Pairing of 24 active electrons in shells of a spherical metal cluster: quasi-spin bounds

The model keeps five levels (1s, 1p, 1d, 2s, 1f) at ε = 0, 1, 2.3, 2.9, 3.9 (in model units), with room for 1, 3, 5, 1, 7 time-reversed pairs. Of the 24 electrons, two in 1d stay unpaired (seniority 2), and their fixed energy 4.6 is left out. With p_j pairs in level j, and S₊ = Σ S_j₊ creating a pair in any state,
H = 2 p₂ + 4.6 p₃ + 5.8 p₄ + 7.8 p₅ − G S₊S₋, G = 0.25.
Bound the lowest energy E in this sector.

Bounds are rounded outwards (lower ones down, upper ones up), and the terms that go into them to the safe side. Gaps come from the printed numbers, unless stated otherwise.

Blocking leaves Ω = 1, 3, 3, 1, 7 places for 11 pairs. The levels are quasi-spins 1/2, 3/2, 3/2, 1/2, 7/2, with S_j₊S_j₋ = p_j(Ω_j − p_j + 1). The Fermi sea p = (1, 3, 3, 1, 3) gives E ≤ 49 − 0.25·(1·1 + 3·1 + 3·1 + 1·1 + 3·5) = 43.25. The total quasi-spin is ≤ 15/2, so its Casimir gives S₊S₋ ≤ 11·5 = 55 and E ≥ 49 − 0.25·55 = 35.25. The state φ that attains 55 fills each level to 11/15, and has energy (11/15)·80.2 − 13.75 ≤ 45.064.

Schur complement. The state φ draws 11 of 15 places without replacement, so its energy variance is (11·4/14)·[535/15 − (80.2/15)²] ≤ 22.2509. Orthogonal to φ the quasi-spin is ≤ 13/2, so S₊S₋ ≤ 10·4 and H ≥ 49 − 0.25·40 = 39. With φ's energy rounded down, the lower root of (45.0633 − E)(39 − E) = 22.2509 gives E ≥ 36.424.

Two-level pieces. Write H as a sum of four pieces, each with one step of the spectrum and a share of G, so that E is at least the sum of their minima. With q pairs above level k, a piece is tridiagonal in q, for two quasi-spins that Perron–Frobenius makes maximal.
k | piece | quasi-spins | q | lowest ≥
1 | 2 q − 0.0025 S₊S₋ | 1/2, 7 | 10 to 11 | 19.8723
2 | 2.6 q − 0.0575 S₊S₋ | 2, 11/2 | 7 to 11 | 15.8018
3 | 1.2 q − 0.0675 S₊S₋ | 7/2, 4 | 4 to 8 | 2.3708
4 | 2 q − 0.1225 S₊S₋ | 4, 7/2 | 3 to 7 | 1.9121
Piece 1 has diagonal (19.8725, 21.89) and off-diagonal −0.0025·(√44). Shifted by −19.8723, its pivots are 0.000200, 0.64 > 0.
Piece 2 has diagonal (15.9575, 18.615, 21.5025, 24.62, 27.9675) and off-diagonal −0.0575·(√128, √162, √120, √44). Shifted by −15.8018, its pivots are 0.156, 0.0952, 0.0717, 3.29, 12 > 0.
Piece 3 has diagonal (2.9775, 3.84, 4.9725, 6.375, 8.0475) and off-diagonal −0.0675·(√140, √216, √210, √128). Shifted by −2.3708, its pivots are 0.607, 0.418, 0.246, 0.118, 0.75 > 0.
Summing all four, E ≥ 39.957.

Cauchy–Schwarz. Here the hole ordering S₊S₋ = S₋S₊ + 7 does better. With weights w = 0.029, 0.112, 0.182, 0.086, 0.591 of sum 1, S₋S₊ ≤ Σ S_j₋S_j₊/w_j, so H ≥ Σ f_j(p_j) − 1.75 with convex f_j:
f₁ = −(0.25/0.029)(p + 1)(1 − p), increments 8.621
f₂ = 2 p − (0.25/0.112)(p + 1)(3 − p), increments −0.232, 4.232, 8.696
f₃ = 4.6 p − (0.25/0.182)(p + 1)(3 − p), increments 3.226, 5.974, 8.721
f₄ = 5.8 p − (0.25/0.086)(p + 1)(1 − p), increments 8.707
f₅ = 7.8 p − (0.25/0.591)(p + 1)(7 − p), increments 5.685, 6.531, 7.377, 8.223, 9.069, 9.915, 10.761
The 11 smallest increments end at 8.707 (next: 8.721) and give p = (1, 3, 2, 1, 4), so E ≥ 0 + 6 + 5.0791 + 5.8 + 24.8548 − 1.75 ≥ 39.983.

Barta. No off-diagonal element of H is positive, so E is at least the least local energy Hψ/ψ of any ψ > 0. With the amplitude Π x_j^p_j on each placement of the 11 pairs, Hψ/ψ = Σ 2ε_j p_j − G[11 + (Σ p_j/x_j)(Σ (Ω_j − p_j) x_j)]. For x = 1, 0.797, 0.54, 0.46, 0.241, the five lowest of the 39 fillings p and the highest are
(1, 3, 3, 1, 3): 49 − 0.25·(11 + 24.9418·0.964) ≥ 40.239
(1, 3, 0, 0, 7): 60.6 − 0.25·(11 + 33.8098·2.08) ≥ 40.268
(0, 0, 3, 1, 7): 74.2 − 0.25·(11 + 36.7752·3.391) ≥ 40.273
(0, 1, 3, 0, 7): 70.4 − 0.25·(11 + 35.85591·3.054) ≥ 40.274
(1, 0, 3, 0, 7): 68.4 − 0.25·(11 + 35.6012·2.851) ≥ 40.275
(0, 2, 3, 1, 5): 62.6 − 0.25·(11 + 30.9858·2.279) ≥ 42.195
So E ≥ 40.239.

The projected BCS state (S₁₊ + 0.78 S₂₊ + 0.5 S₃₊ + 0.37 S₄₊ + 0.2 S₅₊)¹¹|blocked⟩/11! has a squared norm of about 2.46×10⁻⁶, the t¹¹ coefficient of (1 + t) (1 + 0.6084 t)³ (1 + 0.25 t)³ (1 + 0.1369 t) (1 + 0.04 t)⁷. It has ⟨p⟩ ≈ 0.971, 2.86, 2.67, 0.811, 3.69 and, from unrounded values, Σ 2ε_j⟨p_j⟩ ≤ 51.48264 and ⟨S₊S₋⟩ ≥ 43.30762, so E ≤ 51.48264 − 0.25·43.30762 ≤ 40.6558. Barta's least and greatest local energies Hψ/ψ for a converged ψ > 0 (39 components, 10 ms) give 40.6520 ≤ E ≤ 40.6521, with ⟨p⟩ ≈ 0.971, 2.86, 2.67, 0.819, 3.68. That upper bound is a gain of 2.5979 on the sea, of which this projected state misses 0.14%.

The column G = 0.25 gives the gap from each lower bound above to 40.6521, as a share of that gain. The other two use their own gains, and retuned, unrounded bounds.
method | G = 0.0625 | G = 0.25 | G = 1 | time
Casimir | 1284% | 208% | 36% | <1 ms
Schur | 2045% | 163% | 5.9% | <1 ms
two-level pieces | 78% | 27% | 2.3% | 40 ms
Cauchy–Schwarz | 0.96% | 26% | 31% | 50 ms
Barta | 53% | 16% | 1.2% | 20 ms